Which solvable potential comes closest to the cubic soft-core Coulomb potential?

In the continuum in three dimensions, H = −½∇² + V(r) in atomic units, with V(r) = −1/(r³ + 125)^(1/3). With n radial nodes, bound the levels (n = 0, ℓ = 4), (n = 3, ℓ = 0), (n = 0, ℓ = 6) and (n = 2, ℓ = 3) by pointwise comparison with solvable potentials. Errors, in brackets, are relative to the binding energy.

Bounds are rounded outwards (lower ones down, upper ones up). Errors and the gap come from the printed numbers.

Let U be V plus the centrifugal term. If U − W ≥ c everywhere, min–max puts each level above c plus W's level, and U − W ≤ c puts it below. Each c is proved in interval arithmetic, for rounded parameters. Only some of the forms tried are listed. On each side the last is the best, leaving aside any that barely improves on a simpler one. Errors are measured from the middle of the node count's interval.

For n = 0, ℓ = 4, U = −1/(r³ + 125)^(1/3) + 10/r², and a validated node count gives −0.0198057 < E < −0.0198056.
- The Coulomb form, W = ½[s(s − 1)/r² − b/r], has the level ½[−b²/(2n + 2s)²]. With s = 5 and b = 1.98: W = 10/r² − 0.99/r and U − W ≥ −0.0002942, tightest at r ≈ 25. Adding ½[−(1.98/10)²] ≈ −0.0196020 gives E ≥ −0.019897 (0.46%).
- From below, the search found no gain from moving s away from 5 in the Coulomb form.
- The oscillator form, W = ½[s(s − 1)/r² + b²r²], has the level ½[b(4n + 2s + 1)]. With s = 5 and b = 0.00594: W = 10/r² + 0.0000176418r² and U − W ≤ −0.04914, tightest at r ≈ 30. Adding ½[0.00594·11] ≈ 0.03267 gives E ≤ −0.0164 (17%).
- Kratzer, with s = 5.36 and b = 2.24: W = 11.6848/r² − 1.12/r and U − W ≤ 0.002214, tightest at r ≈ 26. Adding ½[−(2.24/10.72)²] ≈ −0.021831 gives E ≤ −0.01961 (0.99%).
The gap is 1.4%. This is how far the two best curves lie from U:
r | 14 | 19 | 27 | 37 | 48
probability inside r | 2% | 13% | 49% | 86% | 98%
Coulomb, below | 0.000633 | 0.000084 | 0.000002 | 0.000046 | 0.000094
Kratzer, above | 0.001186 | 0.000249 | 0.000003 | 0.000179 | 0.000437

For n = 3, ℓ = 0, U = −1/(r³ + 125)^(1/3), and a validated node count gives −0.02106 < E < −0.02105.
- Coulomb, with s = 1 and b = 1.93: W = −0.965/r and U − W ≥ −0.00157, tightest at r ≈ 17. Adding ½[−(1.93/8)²] ≈ −0.02910 gives E ≥ −0.0307 (46%).
- The Pöschl–Teller form, W = ½[α²s(s − 1)/sinh²(αr) − α²b(b + 1) sech²(αr)], has the level ½[−α²(b − s − 2n)²] if b > s + 2n. With α = 0.07, s = 0.9 and b = 7.76: W = −0.0002205/sinh²(0.07r) − 0.16654512 sech²(0.07r) and U − W ≥ −0.02383, tightest at r ≈ 2.6 and 33. Adding ½[−(0.07·0.86)²] ≈ −0.00181 gives E ≥ −0.0257 (22%).
- Oscillator, with s = 1 and b = 0.00233: W = 0.00000271445r² and U − W ≤ −0.02635, tightest at r ≈ 57. Adding ½[0.00233·15] ≈ 0.01748 gives E ≤ −0.0088 (58%).
- Pöschl–Teller, with α = 0.02, s = 1 and b = 14.5: W = −0.04495 sech²(0.02r) and U − W ≤ 0.00019, tightest at r ≈ 38 and ∞. Adding ½[−(0.02·7.5)²] ≈ −0.01125 gives E ≤ −0.0110 (48%).
- Kratzer, with s = 2.34 and b = 2.17: W = 1.5678/r² − 1.085/r and U − W ≤ 0.00118, tightest at r ≈ 35. Adding ½[−(2.17/10.68)²] ≈ −0.02064 gives E ≤ −0.0194 (7.9%).

For n = 0, ℓ = 6, U = −1/(r³ + 125)^(1/3) + 21/r², and a validated node count gives −0.0101927 < E < −0.0101926.
- Pöschl–Teller, with α = 0.02, s = 4.72 and b = 8.34: W = 0.00351168/sinh²(0.02r) − 0.01557912 sech²(0.02r) and U − W ≥ −0.0076212, tightest at r ≈ 62. Adding ½[−(0.02·3.62)²] ≈ −0.0026209 gives E ≥ −0.010243 (0.49%).
- Coulomb, with s = 7 and b = 2: W = 21/r² − 1/r and U − W ≥ 0, tightest at r = ∞. Adding ½[−(2/14)²] ≈ −0.0102041 gives E ≥ −0.010205 (0.12%).
- Oscillator, with s = 7 and b = 0.00241: W = 21/r² + 0.00000290405r² and U − W ≤ −0.02695, tightest at r ≈ 56. Adding ½[0.00241·15] ≈ 0.01808 gives E ≤ −0.0088 (14%).
- Pöschl–Teller, with α = 0.015, s = 7 and b = 16.2: W = 0.004725/sinh²(0.015r) − 0.031347 sech²(0.015r) and U − W ≤ 0.000173, tightest at r ≈ 53. Adding ½[−(0.015·9.2)²] ≈ −0.009522 gives E ≤ −0.00934 (8.4%).
- Kratzer, with s = 7.23 and b = 2.12: W = 22.52145/r² − 1.06/r and U − W ≤ 0.0005982, tightest at r ≈ 49. Adding ½[−(2.12/14.46)²] ≈ −0.0107474 gives E ≤ −0.010149 (0.43%).

For n = 2, ℓ = 3, U = −1/(r³ + 125)^(1/3) + 6/r², and a validated node count gives −0.013528 < E < −0.013527.
- Pöschl–Teller, with α = 0.035, s = 2.43 and b = 8.17: W = 0.00212837625/sinh²(0.035r) − 0.04588782625 sech²(0.035r) and U − W ≥ −0.012667, tightest at r ≈ 11 and 52. Adding ½[−(0.035·1.74)²] ≈ −0.001854 gives E ≥ −0.01453 (7.4%).
- Coulomb, with s = 4 and b = 1.99: W = 6/r² − 0.995/r and U − W ≥ −0.000117, tightest at r ≈ 32. Adding ½[−(1.99/12)²] ≈ −0.013750 gives E ≥ −0.01387 (2.5%).
- Oscillator, with s = 4 and b = 0.00166: W = 6/r² + 0.0000013778r² and U − W ≤ −0.02102, tightest at r ≈ 71. Adding ½[0.00166·17] ≈ 0.01411 gives E ≤ −0.0069 (49%).
- Pöschl–Teller, with α = 0.014, s = 4 and b = 17.2: W = 0.001176/sinh²(0.014r) − 0.03067792 sech²(0.014r) and U − W ≤ 0.00002, tightest at r ≈ 56 and ∞. Adding ½[−(0.014·9.2)²] ≈ −0.00829 gives E ≤ −0.0082 (39%).
- Kratzer, with s = 4.42 and b = 2.16: W = 7.5582/r² − 1.08/r and U − W ≤ 0.001047, tightest at r ≈ 37. Adding ½[−(2.16/12.84)²] ≈ −0.014150 gives E ≤ −0.01310 (3.2%).

By these comparisons, the step from (n = 3, ℓ = 0) up to (n = 0, ℓ = 4) is between −0.0005 and 0.0061, which leaves their order open.